Density-matrix bounds for H₂SiOH⁺ as the orbital space grows

The model geometry is planar Cs, with these bond lengths in Å: Si–O 1.58; O–H1 0.97; Si–H2 1.47; Si–H3 1.47. Angles: H2–Si–O 113°, H3–Si–O 121°, H1–O–Si 134°. Dihedral: H2–Si–O–H1 180°. H(M) is the Coulomb Hamiltonian of 10 electrons in the 5 highest filled orbitals of restricted Hartree–Fock/def2-SVP and the first M − 5 of their MP2 natural virtual orbitals, with 7 inner orbitals (6 a′, 1 a″) kept full. This finite model is defined by its integrals in double precision, and its lower bounds say nothing about the continuum.

Orbitals (Cs labels; main atomic weights; outer means beyond the valence shells):
1 (a′): σ(Si–O, O–H1); O 2p 58%, Si 3s 20%
2 (a′): σ(Si–H); O 2p 23%, Si 3s 22%, H3 1s 22%
3 (a′): σ(Si–H2); O 2p 56%, Si 3p 23%
4 (a″): O 2pπ
5 (a′): σ(Si–H); O 2p 26%, H3 1s 26%, Si 3p 23%
6 (a″): partly outer
7 (a′): σ*(Si–O, Si–H3); Si 3s 20%, Si 3p 19%, H3 1s 13%, non-valence 31%
8 (a′): σ*(O–H1, Si–H2); H1 1s 24%, Si 3p 18%, O 2p 16%, non-valence 28%
9 (a′): σ*(Si–H); H2 1s 28%, Si 3p 20%, Si 3s 19%
10 (a′), 11 (a′): partly outer

E(M) is its lowest singlet eigenvalue, in millihartree (mEh) from the Hartree–Fock determinant Φ, at −365.1269 hartree. How tight are the lower bounds at M = 6, 7, 8, 9, 10 and 11, and does a bound for one space hold in the next?

Energy bounds are rounded outwards (lower ones down, upper ones up), and the tabulated MP2, CCSD and CCSD(T) energies towards E. The gaps and percentages that follow come from the printed numbers, and are rounded up where marked ≤.

⟨H⟩ is linear in the one- and two-electron density matrices (the moments), so its minimum under conditions that every state obeys is a lower bound, here certified in interval arithmetic. The minimizing moments are called the optimum. With annihilators a, occupations n = a†a and their total N, ⟨B†B⟩ ≥ 0 for any linear combination B of monomials aa (D), a†a† (Q) or a†a (G). For aaa (T1) or a†aa (T2), the three-electron terms cancel in ⟨B†B + BB†⟩ ≥ 0. The moments are spin-invariant, and obey the sum rules ⟨X(N − 10)⟩ = ⟨XS_z⟩ = 0 for X = 1 or a†a.

The MP2 occupations of orbitals 6 to 11 are 0.025, 0.022, 0.019, 0.012, 0.0085, 0.0059. Full CI gives the trial states Ψ, which are numerically exact.
M | determinants | totally symmetric singlet functions | distinct moments | E ≤
6 | C(6,5)² = 36 | 13 | 204 | −14.9327
7 | C(7,5)² = 441 | 106 | 365 | −45.0758
8 | C(8,5)² = 3,136 | 616 | 616 | −80.8404
9 | C(9,5)² = 15,876 | 2,744 | 990 | −94.67
10 | C(10,5)² = 63,504 | 9,996 | 1,526 | −104.41
11 | C(11,5)² = 213,444 | 31,248 | 2,269 | −117.19

Lower bounds, each with its gap over the correlation energy −E(M) and its seconds (– was not run):
M | DQ | DQG | DQG+T1 | DQG+T1+T2
6 | −14.9328 (≤ 0.00067%, 0.07) | −14.9328 (≤ 0.00067%, 0.1) | −14.9328 (≤ 0.00067%, 0.2) | −14.9328 (≤ 0.00067%, 0.9)
7 | −147.2 (227%, 0.2) | −45.968 (2.0%, 0.3) | −45.721 (1.4%, 0.6) | −45.1455 (0.15%, 3.6)
8 | −479 (493%, 0.3) | −83.21 (2.9%, 0.7) | −82.642 (2.2%, 1.3) | −81.0265 (0.23%, 10)
9 | −537 (467%, 0.6) | −101.98 (7.7%, 1.2) | −97.76 (3.3%, 2.7) | –
10 | −1209 (1058%, 2.9) | −122.90 (18%, 4.1) | −110.38 (5.7%, 7.6) | –
11 | −1514 (1192%, 11) | −138.0 (18%, 11) | −125.00 (6.7%, 24) | –
At M = 6 there are only two holes, for which Q is exact.

At M = 7 (moments are uncertified), the DQG optimum violates T2, for example on orbitals 4 [O 2pπ], 6 [partly outer] and 7 [σ*(Si–O, Si–H3)]. Take B₁ = a†₇↓a₇↑a₄↑ and B₂ = a†₆↓a₆↑a₄↑ (braces are anticommutators).
rounded mean of | Ψ | DQG
{B₁†, B₁} = n₄↑n₇↑(1−n₇↓) + (1−n₄↑)(1−n₇↑)n₇↓ = n₇↓ + n₄↑n₇↑ − n₄↑n₇↓ − n₇↑n₇↓ | 0.005819 | 0.005862
{B₂†, B₂} = n₄↑n₆↑(1−n₆↓) + (1−n₄↑)(1−n₆↑)n₆↓ | 0.000286 | 0.000178
{B₁†, B₂} = [n₄↑ + (1−n₄↑)]a†₆↓a†₇↑a₇↓a₆↑ = a†₆↓a†₇↑a₇↓a₆↑ | −0.001222 | −0.001150
In the last column the cross term's size exceeds the Cauchy–Schwarz limit √(0.005862×0.000178) = 0.001021. For B = B₁ + 4B₂, ⟨B†B + BB†⟩ = 0.005862 + 16×0.000178 − 8×0.001150 = −0.000490, against 0.000619 in Ψ. Alone, this 2×2 block gains next to nothing.

At M = 8, the DQG optimum violates T1, for example on orbitals 1 [σ(Si–O, O–H1)], 2 [σ(Si–H)], 3 [σ(Si–H2)], 4 [O 2pπ], 5 [σ(Si–H)] and 8 [σ*(O–H1, Si–H2)]. Take B₁ = a₈↑a₄↑a₃↑, B₂ = a₈↑a₅↑a₄↑, B₃ = a₈↑a₄↑a₂↑ and B₄ = a₈↑a₄↑a₁↑.
rounded mean of | Ψ | DQG
{B₁†, B₁} = n₃↑n₄↑n₈↑ + (1−n₃↑)(1−n₄↑)(1−n₈↑) = 1 − n₃↑ − n₄↑ − n₈↑ + n₃↑n₄↑ + n₃↑n₈↑ + n₄↑n₈↑ | 0.00727 | 0.00734
{B₂†, B₂} = n₄↑n₅↑n₈↑ + (1−n₄↑)(1−n₅↑)(1−n₈↑) | 0.00665 | 0.00668
{B₃†, B₃} = n₂↑n₄↑n₈↑ + (1−n₂↑)(1−n₄↑)(1−n₈↑) | 0.00516 | 0.00515
{B₄†, B₄} = n₁↑n₄↑n₈↑ + (1−n₁↑)(1−n₄↑)(1−n₈↑) | 0.00443 | 0.00402
{B₁†, B₂} = −[n₄↑n₈↑ − (1−n₄↑)(1−n₈↑)]a†₃↑a₅↑ = (1 − n₄↑ − n₈↑)a†₃↑a₅↑ | −0.00064 | −0.00071
{B₁†, B₃} = [n₄↑n₈↑ − (1−n₄↑)(1−n₈↑)]a†₃↑a₂↑ = −(1 − n₄↑ − n₈↑)a†₃↑a₂↑ | 0.00125 | 0.00142
{B₁†, B₄} = [n₄↑n₈↑ − (1−n₄↑)(1−n₈↑)]a†₃↑a₁↑ = −(1 − n₄↑ − n₈↑)a†₃↑a₁↑ | 0.00151 | 0.00141
{B₂†, B₃} = −[n₄↑n₈↑ − (1−n₄↑)(1−n₈↑)]a†₅↑a₂↑ = (1 − n₄↑ − n₈↑)a†₅↑a₂↑ | 0.00167 | 0.00183
{B₂†, B₄} = −[n₄↑n₈↑ − (1−n₄↑)(1−n₈↑)]a†₅↑a₁↑ = (1 − n₄↑ − n₈↑)a†₅↑a₁↑ | 0.00192 | 0.00199
{B₃†, B₄} = [n₄↑n₈↑ − (1−n₄↑)(1−n₈↑)]a†₂↑a₁↑ = −(1 − n₄↑ − n₈↑)a†₂↑a₁↑ | −0.00283 | −0.00299
For B = B₁ + B₂ − 2B₃ − 2B₄, the last column gives ⟨B†B + BB†⟩ = 0.00734 + 0.00668 + 4×0.00515 + 4×0.00402 − 2×0.00071 − 4×0.00142 − 4×0.00141 − 4×0.00183 − 4×0.00199 − 8×0.00299 = −0.00124, against 0.00296 in Ψ. Alone, this 4×4 block gains next to nothing.

At M = 8, the DQG optimum violates T2, for example on orbitals 1 [σ(Si–O, O–H1)], 2 [σ(Si–H)], 3 [σ(Si–H2)], 5 [σ(Si–H)], 6 [partly outer] and 8 [σ*(O–H1, Si–H2)]. Take B₁ = a†₆↓a₈↑a₃↑, B₂ = a†₆↓a₈↑a₅↑, B₃ = a†₆↓a₈↑a₂↑ and B₄ = a†₆↓a₈↑a₁↑.
rounded mean of | Ψ | DQG
{B₁†, B₁} = n₃↑(1−n₆↓)n₈↑ + (1−n₃↑)n₆↓(1−n₈↑) = n₆↓ − n₃↑n₆↓ + n₃↑n₈↑ − n₆↓n₈↑ | 0.00725 | 0.00681
{B₂†, B₂} = n₅↑(1−n₆↓)n₈↑ + (1−n₅↑)n₆↓(1−n₈↑) | 0.00623 | 0.00582
{B₃†, B₃} = n₂↑(1−n₆↓)n₈↑ + (1−n₂↑)n₆↓(1−n₈↑) | 0.00474 | 0.00429
{B₄†, B₄} = n₁↑(1−n₆↓)n₈↑ + (1−n₁↑)n₆↓(1−n₈↑) | 0.00464 | 0.00412
{B₁†, B₂} = [(1−n₆↓)n₈↑ − n₆↓(1−n₈↑)]a†₃↑a₅↑ = −(n₆↓ − n₈↑)a†₃↑a₅↑ | 0.00026 | 0.00046
{B₁†, B₃} = [(1−n₆↓)n₈↑ − n₆↓(1−n₈↑)]a†₃↑a₂↑ = −(n₆↓ − n₈↑)a†₃↑a₂↑ | 0.00100 | 0.00122
{B₁†, B₄} = [(1−n₆↓)n₈↑ − n₆↓(1−n₈↑)]a†₃↑a₁↑ = −(n₆↓ − n₈↑)a†₃↑a₁↑ | 0.00181 | 0.00185
{B₂†, B₃} = [(1−n₆↓)n₈↑ − n₆↓(1−n₈↑)]a†₅↑a₂↑ = −(n₆↓ − n₈↑)a†₅↑a₂↑ | −0.00147 | −0.00173
{B₂†, B₄} = [(1−n₆↓)n₈↑ − n₆↓(1−n₈↑)]a†₅↑a₁↑ = −(n₆↓ − n₈↑)a†₅↑a₁↑ | −0.00200 | −0.00204
{B₃†, B₄} = [(1−n₆↓)n₈↑ − n₆↓(1−n₈↑)]a†₂↑a₁↑ = −(n₆↓ − n₈↑)a†₂↑a₁↑ | −0.00265 | −0.00278
For B = B₁ − B₂ − 2B₃ − 2B₄, the last column gives ⟨B†B + BB†⟩ = 0.00681 + 0.00582 + 4×0.00429 + 4×0.00412 − 2×0.00046 − 4×0.00122 − 4×0.00185 − 4×0.00173 − 4×0.00204 − 8×0.00278 = −0.00425, against 0.00416 in Ψ. Alone, this 4×4 block gains next to nothing.

At M = 9, the DQG optimum violates T1, for example on orbitals 2, 5 [σ(Si–H)], 7 [σ*(Si–O, Si–H3)] and 9 [σ*(Si–H)]. Take B₁ = a₉↑a₇↑a₂↑ and B₂ = a₉↑a₇↑a₅↑.
rounded mean of | Ψ | DQG
{B₁†, B₁} = n₂↑n₇↑n₉↑ + (1−n₂↑)(1−n₇↑)(1−n₉↑) = 1 − n₂↑ − n₇↑ − n₉↑ + n₂↑n₇↑ + n₂↑n₉↑ + n₇↑n₉↑ | 0.0028 | 0.0026
{B₂†, B₂} = n₅↑n₇↑n₉↑ + (1−n₅↑)(1−n₇↑)(1−n₉↑) | 0.0015 | 0.0012
{B₁†, B₂} = [n₇↑n₉↑ − (1−n₇↑)(1−n₉↑)]a†₂↑a₅↑ = −(1 − n₇↑ − n₉↑)a†₂↑a₅↑ | 0.0019 | 0.0025
In the last column the cross term's size exceeds the Cauchy–Schwarz limit √(0.0026×0.0012) = 0.0018. For B = B₁ − B₂, ⟨B†B + BB†⟩ = 0.0026 + 0.0012 − 2×0.0025 = −0.0012, against 0.0005 in Ψ. Alone, this 2×2 block gives E ≥ −101.96, closing 0.3% of the gap.

The best bounds enclose the fall in E at each step. The last two columns name the first trial state that lies below the smaller space's lower bound.
step | at least | at most | undercuts DQG | undercuts DQ
6 → 7 | −14.9328 − (−45.0758) = 30.143 | −14.9327 − (−45.1455) = 30.2128 | M = 7 | M = 7
7 → 8 | −45.1455 − (−80.8404) = 35.6949 | −45.0758 − (−81.0265) = 35.9507 | M = 8 | none here
8 → 9 | −81.0265 − (−94.67) = 13.6435 | −80.8404 − (−97.76) = 16.9196 | M = 9 | none here
9 → 10 | −97.76 − (−104.41) = 6.65 | −94.67 − (−110.38) = 15.71 | M = 10 | none here
10 → 11 | −110.38 − (−117.19) = 6.81 | −104.41 − (−125.00) = 20.59 | none here | none here
So a bound does not carry over: the best one for M = 6, 7, 8, 9 or 10 is provably false in the next space.

Floating-point approximations, and the side of E(M) on which the bounds put them:
M | MP2 | CCSD | CCSD(T)
6 | −10.3 above | −14.9328 undecided | −14.9328 undecided
7 | −38.7 above | −44.64 above | −44.971 above
8 | −79.04 above | −80.05 above | −80.55 above
9 | −89.3 above | −93.81 above | −94.34 above
10 | −97.1 above | −103.24 above | −104.04 above
11 | −105.9 above | −115.93 above | −116.79 above
With all 35 virtual orbitals, MP2 gives −213.7.